Spectral gap of a quantum graph with seven vertices and twelve wires

The wires are AB, AC, BC, DE, EG of length 1; AD, AG, BG, CE, CF, DF, FG of length 2. The Hamiltonian is −d²/dx², with ψ continuous and outgoing slopes that add up to zero at each vertex, so λ₁ = 0. Bound the gap λ₂. Which wire's length matters most?

Bounds are rounded outwards (lower ones down, upper ones up). Percentages and ratios come from the printed bounds.

No single cut disconnects the graph, so rearrangement compares it with a ring of the same length 19: λ₂ ≥ 4π²/361 ≥ 0.109.

From above, take ψ linear on each wire, with A = −7, B = −9, C = −5, D = 7, E = 2, F = 12, G = −1.

wire | ℓ | ∫ψ′² | ∫ψ | ∫ψ²
AB | 1 | 4 | −8 | 193/3
AC | 1 | 4 | −6 | 109/3
AD | 2 | 98 | 0 | 98/3
AG | 2 | 18 | −8 | 38
BC | 1 | 16 | −7 | 151/3
BG | 2 | 32 | −10 | 182/3
CE | 2 | 49/2 | −3 | 38/3
CF | 2 | 289/2 | 7 | 218/3
DE | 1 | 25 | 9/2 | 67/3
DF | 2 | 25/2 | 19 | 554/3
EG | 1 | 9 | 1/2 | 1
FG | 2 | 169/2 | 11 | 266/3
all | 19 | 472 | 0 | 1993/3

Its mean is zero, so λ₂ ≤ 472/(1993/3) = 1416/1993 ≤ 0.7105.

On all such functions, ∫ψ′² − 0.69∫ψ² has the diagonal (1.62, 1.58, 1.62, 0.85, 1.58, 0.12, 0.89) and the off-diagonals −1.115 for ℓ = 1 and −0.73 for ℓ = 2. Of its pivots 1.62, 0.813, −3.51, 1.00, 1.14, 0.108, 1.42, one is negative, so these functions' gap exceeds 0.69. The rest of a general ψ vanishes at the vertices, adds its energy without a cross term, and costs at least π²/4. By Cauchy–Schwarz, 1/λ₂ ≤ 1/0.69 + 4/π², so λ₂ ≥ 0.5392. Dividing the wires into equal elements, the same two arguments give:

length | nodes | lower | upper | width/upper | time
1 | 14 | 0.601 | 0.641 | 6.2% | 2 ms
1/2 | 33 | 0.6068 | 0.6164 | 1.6% | 3 ms
1/4 | 71 | 0.6081 | 0.6105 | 0.39% | 5 ms
1/8 | 147 | 0.60845 | 0.60905 | 0.099% | 20 ms

On a wire of length ℓ, a solution of energy k² is fixed by its end values, which allows an exact count. The number of levels below k² is Σ⌊kℓ/π⌋ plus the number of negative Gaussian pivots of the vertex matrix with diagonal Σ cot kℓ and off-diagonals −1/sin kℓ.

Here every kℓ is below π, so only the pivots count.

k | pivots, A to G | count
0.7801 | 2.04, 1.04, −4.53, 1.25, 1.59, 0.049, 0.00058 | 1
0.78011 | 2.04, 1.04, −4.53, 1.25, 1.59, 0.049, −0.0046 | 2

The count alone gives 0.608556 ≤ λ₂ ≤ 0.608572, and its lower bound is 5.6 times the first one.

Shortening a wire cannot lower λ₂. Here each in turn loses a length of 1/2.

wire | trial ψ at its vertices | new λ₂ ≥ | new λ₂ ≤ | change of midpoint
CF | −5, 12 | 0.66720 | 0.66721 | +9.6%
AD | −7, 7 | 0.64147 | 0.64148 | +5.4%
FG | 12, −1 | 0.65764 | 0.65765 | +8.1%
BG | −9, −1 | 0.63396 | 0.63397 | +4.2%
CE | −5, 2 | 0.61530 | 0.61531 | +1.1%
AG | −7, −1 | 0.62430 | 0.62431 | +2.6%
DE | 7, 2 | 0.62910 | 0.62911 | +3.4%
DF | 7, 12 | 0.67233 | 0.67234 | +10%
BC | −9, −5 | 0.63747 | 0.63748 | +4.8%
EG | 2, −1 | 0.61310 | 0.61311 | +0.75%
AB | −7, −9 | 0.63376 | 0.63377 | +4.1%
AC | −7, −5 | 0.62417 | 0.62418 | +2.6%

Among these, the largest rise is 10%, for DF.